The occupation of 16a₁ in dibromomethane from density matrices under an energy cap

Dibromomethane, CH₂Br₂, has the SMILES BrCBr, whose order numbers its heavy atoms. The conformer taken has these (x, y, z) in Å and their images under x → −x and y → −y: Br1 (0, 1.60, 0.89), C2 (0, 0, −0.18), H on C2 (−0.90, 0, −0.80). Ĥ is the Coulomb Hamiltonian of 8 electrons (70 more are frozen) in 8 orbitals: 15a₁² 5a₂² 6b₁² 13b₂² of Hartree–Fock (RHF) in cc-pVDZ, and the span of their 4 most occupied MP2 natural virtuals. Its rounded integrals define a finite-basis problem, not the continuum one. Energies are in mEh, with totals counted from E(RHF) = −5183.794 Eh. The Fock levels are 15a₁ −429, 5a₂ −426, 6b₁ −412, 13b₂ −402, 16a₁ 749, 7b₁ 756, 14b₂ 768 and 6a₂ 772. Percentages are uncertified weights of vectors in excitations i → a of the RHF determinant (only the largest are listed).

ψ is the lowest of 468 ¹A₁ states (in C₂v), and A is the occupation of 16a₁, the number of electrons in that orbital. Operators are projected on these states. Enclose ⟨A⟩ in ψ by semidefinite programs over the 316 elements of the one- and two-electron density matrices, given the electron number N, the spin S and an upper bound U on the energy. Bounds are rounded outwards. Widths are taken from the printed bounds; other table entries, intermediate steps and diagnostics use unrounded values.

The one-electron matrix of A has the rounded eigenvalues 0 (×7), 1. Filling the unrounded ones from either end with 4 pairs gives A₋ = 0 ≤ A ≤ A₊ = 2. Every state has ⟨O†O⟩ ≥ 0 for O ~ aa (D), a†a† (Q) and a†a (G), and ⟨O†O + OO†⟩ ≥ 0 for aaa (T1) and a†aa (T2). For O ~ a†a that keep its spin and spatial symmetry, the eigenstate ψ also obeys 4 Brillouin equations ⟨[Ĥ, O]⟩ = 0 (B) and, being the lowest, stability, ⟨[O†, [Ĥ, O]]⟩ ≥ 0 (St). So ⟨A⟩ lies between the extremes of A over all density matrices that pass these tests and have ⟨Ĥ⟩ ≤ U; no gap is needed. With U = −40.21, from full CI, verified dual solutions give these intervals, whose widths are in units of 0.0105, the distance from RHF's 0 to the uncertified true 0.0105:
conditions | largest block | seconds | energy ≥ | ⟨A⟩ | width
D and occupations ≤ 2 | 12 | 0.27 | −2415 | [A₋, A₊] | 190
DQ | 12 | 0.41 | −152 | [A₋, 0.32] | 30
DQG | 16 | 0.96 | −40.88 | [0.0067, 0.0160] | 0.89
DQG + B | 16 | 0.98 | −40.88 | [0.0067, 0.0160] | 0.89
DQG + T1 + T2 | 128 | 24 | −40.228 | [0.0098, 0.0112] | 0.13
DQG + T1 + T2 + B | 128 | 23 | −40.228 | [0.0098, 0.0112] | 0.13

B removes under 3% of the DQG width. It cannot raise the energy bound, since the relaxed set is closed under orbital rotations. T1 and T2 take the distance from that bound to U from 0.67 to 0.018, for which a square-root law predicts a width of 0.0093×√(0.018/0.67) ≈ 0.0015; it is 0.0014. Keeping occupations between 0 and 2, DQG + B gives [0.003, 0.026] without D, [0.003, 0.025] without Q and [A₋, 0.32] without G.

On states of this N and S, with the squares O†O sorted by O's spin, the DQG certificates read, with rounded multipliers, A − 0.0067 ⪰ 0.00263(U − Ĥ) + squares, whose mean in ψ includes 63% from singlet G, 15% from singlet D and 10% from singlet Q; and 0.0160 − A ⪰ 0.00439(U − Ĥ) + squares, whose mean in ψ includes 67% from singlet G, 15% from singlet D and 9.2% from singlet Q. DQG's extreme one-electron density matrices (uncertified) differ most in:
element | of A | at the minimum | in ψ | at the maximum
16a₁ | 1 | 0.007 | 0.010 | 0.016
5a₂ | 0 | 1.990 | 1.988 | 1.986
6b₁ | 0 | 1.991 | 1.989 | 1.987
13b₂ | 0 | 1.991 | 1.990 | 1.988
The minimum has |⟨[Ĥ, O]⟩| = 0.17 for the rotation of 15a₁ into 16a₁, and a violated doublet T2 condition, led by a†(7b₁) a(6a₂) a(13b₂). The maximum has |⟨[Ĥ, O]⟩| = 0.43 for the rotation of 15a₁ into 16a₁, and a violated doublet T2 condition, led by a†(16a₁) a(14b₂) a(5a₂).

Looser caps give these intervals, beside the extremes over genuine states under the same cap:
cap U | all ¹A₁ states (uncertified) | DQG | DQG + B | DQG + B + St
none | – | [A₋, A₊] | [A₋, A₊] | [A₋, A₊]
0 (RHF) | [0.000, 0.081] | [A₋, 0.086] | [A₋, 0.086] | [A₋, 0.086]
−39.5 (CISD) | [0.0065, 0.0156] | [0.005, 0.019] | [0.005, 0.019] | [0.005, 0.019]
−40.21 (full CI) | [0.01013, 0.01085] | [0.0067, 0.0160] | [0.0067, 0.0160] | [0.0067, 0.0160]